Moment hierarchy for the spin-1/2 Heisenberg model on the stacked maple-leaf lattice, J = (1, 1, 1, 1)

Spins 1/2 sit on the infinite stacked maple-leaf lattice (identical layers directly above each other). Its 3D cell has six sites (A1 to A6), and A4(0,−1,0) is A4 shifted by (0,−1,0) cells. Each cell's 21 bonds form four symmetry classes:
class 1, J₁ = 1: A1–A2, A1–A5, A2–A5, A3–A4, A3–A6, A4–A6 (in a layer, making triangles)
class 2, J₂ = 1: A1–A4(0,−1,0), A2–A6, A3–A5(−1,0,0) (in a layer, making dimers)
class 3, J₃ = 1: A1–A3(1,0,0), A1–A6(0,−1,0), A2–A3, A2–A4(0,−1,0), A4–A5(−1,0,0), A5–A6 (in a layer, making hexagons)
class 4, J₄ = 1: A1–A1(0,0,1), A2–A2(0,0,1), A3–A3(0,0,1), A4–A4(0,0,1), A5–A5(0,0,1), A6–A6(0,0,1) (between layers, making chains)
H = Σ J Sᵢ·Sⱼ counts each bond once, with ħ = 1. Bound the ground-state energy per site, e.

Bounds and proved ranges are rounded outwards (lower ends down, upper ends up). Gaps and percentages come from the printed numbers.

Let c₁, c₂, c₃, c₄ be the means of ⟨S·S⟩ over each class. Then e = c₁ + 0.5 c₂ + c₃ + c₄. Squares give a first bound. Their four-spin terms cancel by S×S = iS, and an unbonded pair is given its extreme S·S.
Let S be A1's spin, and L₁ the sum over A2, A5, L₂ the spin of A4(0,−1,0), L₃ the sum over A3(1,0,0), A6(0,−1,0) and L₄ the sum over A1(0,0,1), A1(0,0,−1). For U = −3.6 S − 0.42 L₁ − 0.43 L₂ − 0.47 L₃ − 0.47 L₄ + iS×(0.79 L₁ + 0.82 L₂ + 0.92 L₃ + L₄) and V = 1.8 + S·(0.79 L₁ + 0.82 L₂ + 0.92 L₃ + L₄),
  0 ≤ U†·U + V² = 12.96 + 10.2683 S·L₁ + 10.5744 S·L₂ + 11.6088 S·L₃ + 12.244 S·L₄ + 0.644475 L₁² + 1.3329 L₁·L₂ + 1.485 L₁·L₃ + 1.5798 L₁·L₄ + 0.6892 L₂² + 1.5358 L₂·L₃ + 1.6342 L₂·L₄ + 0.8557 L₃² + 1.8218 L₃·L₄ + 0.9709 L₄².
On average S·L₁ = 2c₁, S·L₂ = c₂, S·L₃ = 2c₃, S·L₄ = 2c₄, L₁² = 1.5 + 2c₁, L₁·L₂ ≤ 0.25 + c₃, L₁·L₃ ≤ 0.75 + c₂, L₁·L₄ ≤ 1, L₂² = 0.75, L₂·L₃ ≤ 0.25 + c₁, L₂·L₄ ≤ 0.5, L₃² ≤ 2, L₃·L₄ ≤ 1 and L₄² ≤ 2, so 23.36135 c₁ + 12.0594 c₂ + 24.5505 c₃ + 24.488 c₄ ≥ −386343/16000.
Multiplying by 0.04084 gives e ≥ −0.98615 + R, with the remainder R = 0.04593 c₁ + 0.0075 c₂ − 0.00265 c₃ − 0.00009 c₄ (rounded away from zero). Since c₁ ≥ −3/4, c₂ ≥ −3/4, c₃ ≤ 1/4 and c₄ ≤ 1/4, R ≥ −0.04076. So e ≥ −1.0270.

Any state bounds e from above. These repeat a unit along the given cell vectors, perhaps with commuting or disjoint gates on top, so that interval arithmetic can evaluate them on the infinite lattice.
optimized unit | repeated by | e ≤
24 unentangled spins | (1,2,0) (1,0,1) (0,0,2) | −0.5780
24 spins with 84 commuting gates exp(−iθSᶻSᶻ), one a bond, in local axes | (1,2,0) (1,0,1) (0,0,2) | −0.7178
one 16-site and one 8-site cluster | (1,2,0) (1,0,1) (0,0,2) | −0.6673
one 16-site and one 8-site cluster joined by four 4-site, two 3-site and one 2-site gate | (1,2,−1) (1,0,1) (0,0,2) | −0.7010

The matrix ⟨P†Q⟩ over any list of operators is positive semidefinite in every state. A ground state averaged over symmetries keeps its energy, so entries can be equated under translations and 12 point operations, and many vanish or coincide by spin symmetries and time reversal. Optimizing over the remaining entries, or moments, is a semidefinite program, whose dual certificate is verified in interval arithmetic. The list is centred on A1, with 1 included, and reach is the sum of an operator's sites' distances from the centre, in bonds. For example, with A1, A2, A4(0,−1,0) as sites 0 to 2, the matrix's real part, summed over components, includes
P \ Q | S₀ | S₁ | S₂ | iS₀×S₁ | iS₀×S₂
S₀ | 3/4 | c₁ | c₂ | −c₁ | −c₂
S₁ | c₁ | 3/4 | c₃ | c₁ | 0
S₂ | c₂ | c₃ | 3/4 | 0 | c₂
iS₀×S₁ | −c₁ | c₁ | 0 | 3/8 − (1/2)c₁ | (1/2)c₃
iS₀×S₂ | −c₂ | 0 | c₂ | (1/2)c₃ | 3/8 − (1/2)c₂

rung | operators added (how many) | moments | e ≥ | relative gap to −0.7178 | uncertified c₁, c₂, c₃, c₄ | seconds
1 | Sᵢ to reach 1 (8) | 13 | −1.7746 | 147% | −0.375, 0.000, −0.649, −0.750 | <0.1
2 | Sᵢ to reach 2 (29) | 60 | −1.7746 | 147% | −0.375, −0.0001, −0.649, −0.750 | <0.1
3 | Sᵢ·Sⱼ on bonds to reach 3 (45) | 270 | −1.1804 | 64% | −0.248, −0.085, −0.377, −0.513 | <0.1
4 | Sᵢ×Sⱼ on bonds to reach 2 (11) | 298 | −0.8758 | 22% | −0.188, −0.074, −0.291, −0.360 | <0.1
5 | rank-2 SᵢSⱼ on bonds to reach 2 (11) | 298 | −0.8758 | 22% | −0.188, −0.074, −0.291, −0.360 | <0.1
6 | products of spins two steps apart to reach 2 (114) | 1238 | −0.8454 | 18% | −0.177, −0.080, −0.280, −0.349 | 1
7 | three-spin products to reach 2 (84) | 1238 | −0.8404 | 17% | −0.170, −0.067, −0.282, −0.355 | 2
8 | Sᵢ to reach 3 (74); Sᵢ·Sⱼ on bonds to reach 4 (59); Sᵢ×Sⱼ on bonds to reach 4 (59); rank-2 SᵢSⱼ on bonds to reach 4 (59) | 3730 | −0.8141 | 13% | −0.167, −0.062, −0.274, −0.342 | 14
Rank 2 is the symmetric traceless part of the tensor product, and pairs two steps apart get all three products. Three-spin products live on connected triples, as Sᵢ(Sⱼ·Sₖ) and Sᵢ·(Sⱼ×Sₖ). The levels of a two-arm star require 2c₄ ≥ −1, but rungs 1, 2 and 3 have −1.500, −1.500 and −1.026. Rung 4 has −0.720.

Starting from rung 7's −0.8404, each group of operators is either dropped or extended by one shell, and the extensions' gains were used to choose rung 8:
operators | e ≥ if dropped | next reach (how many) | moments | e ≥ if extended
Sᵢ | −0.8413 | 3 (74) | 2548 | −0.8234
Sᵢ·Sⱼ on bonds | −0.8435 | 4 (59) | 1468 | −0.8396
Sᵢ×Sⱼ on bonds | −0.8405 | 3 (45) | 2160 | −0.8220
rank-2 SᵢSⱼ on bonds | −0.8404 | 3 (45) | 2160 | −0.8404
products of spins two steps apart | −0.8612 | 3 (198) | 2316 | −0.8349
three-spin products | −0.8454 | 3 (232) | 2851 | −0.8200
Dropping products of spins two steps apart costs most, 0.0208 or 17% of that rung's gap. Of the extensions that were run, that of three-spin products gains most, 0.0204 or 17% of that rung's gap. Adding Sᵢ·Sⱼ on bonds gained 0.5942 at first, but only 0.0031 of that is lost by dropping them now.

Rung 8 raises the −1.0270 worked out above to −0.8141, with a separate certificate that isn't printed. So −0.8141 ≤ e ≤ −0.7178, which is 0.1398 to 0.2361 below the unentangled state's −0.5780. Diagonalizing 18 sites with periods (1,1,−1) (1,0,1) (0,1,1) gives an uncertified −0.6938, which the upper bound rules out for the infinite lattice. Minimizing and maximizing a mean under rung 7 and e ≤ −0.7178 bounds it too.
symmetry-averaged mean | rung 8, uncertified | best trial state | proved range
c₁ | −0.167 | −0.139 | −0.250 to 0.087
c₂ | −0.062 | 0.004 | −0.462 to 0.209
c₃ | −0.274 | −0.268 | not run
c₄ | −0.342 | −0.314 | −0.468 to −0.132
S·S on A1–A2(0,0,1) (2 steps) | 0.111 | not run | −0.122 to 0.160
S·S on A1–A3(1,0,1) (2 steps) | 0.177 | not run | ≥ −0.065
S·S on A1–A4(1,−1,0) (3 steps) | −0.144 | not run | ≥ −0.711
S·S on A1–A6(0,0,1) (3 steps) | −0.166 | not run | not run
S·S on A1–A4(1,−1,1) (4 steps) | 0.159 | not run | not run

At other values of J₂, rung 7 and a state with commuting gates, its repeating unit and angles chosen afresh for each row, give these bounds, beside the rung's uncertified means:
J₂ | e ≥ | e ≤ | relative gap | c₁ | c₂ | c₃ | c₄ | S·S on A1–A2(0,0,1)
0.25 | −0.8452 | −0.7361 | 15% | −0.18 | 0.08 | −0.33 | −0.34 | 0.12
0.5 | −0.8378 | −0.7269 | 15% | −0.18 | 0.04 | −0.32 | −0.35 | 0.12
0.75 | −0.8358 | −0.7206 | 16% | −0.17 | −0.01 | −0.31 | −0.35 | 0.12
1.25 | −0.8530 | −0.7200 | 18% | −0.16 | −0.14 | −0.25 | −0.36 | 0.12
1.5 | −0.8750 | −0.7298 | 20% | −0.15 | −0.22 | −0.21 | −0.36 | 0.11
2 | −0.9514 | −0.7935 | 20% | −0.10 | −0.40 | −0.12 | −0.33 | 0.07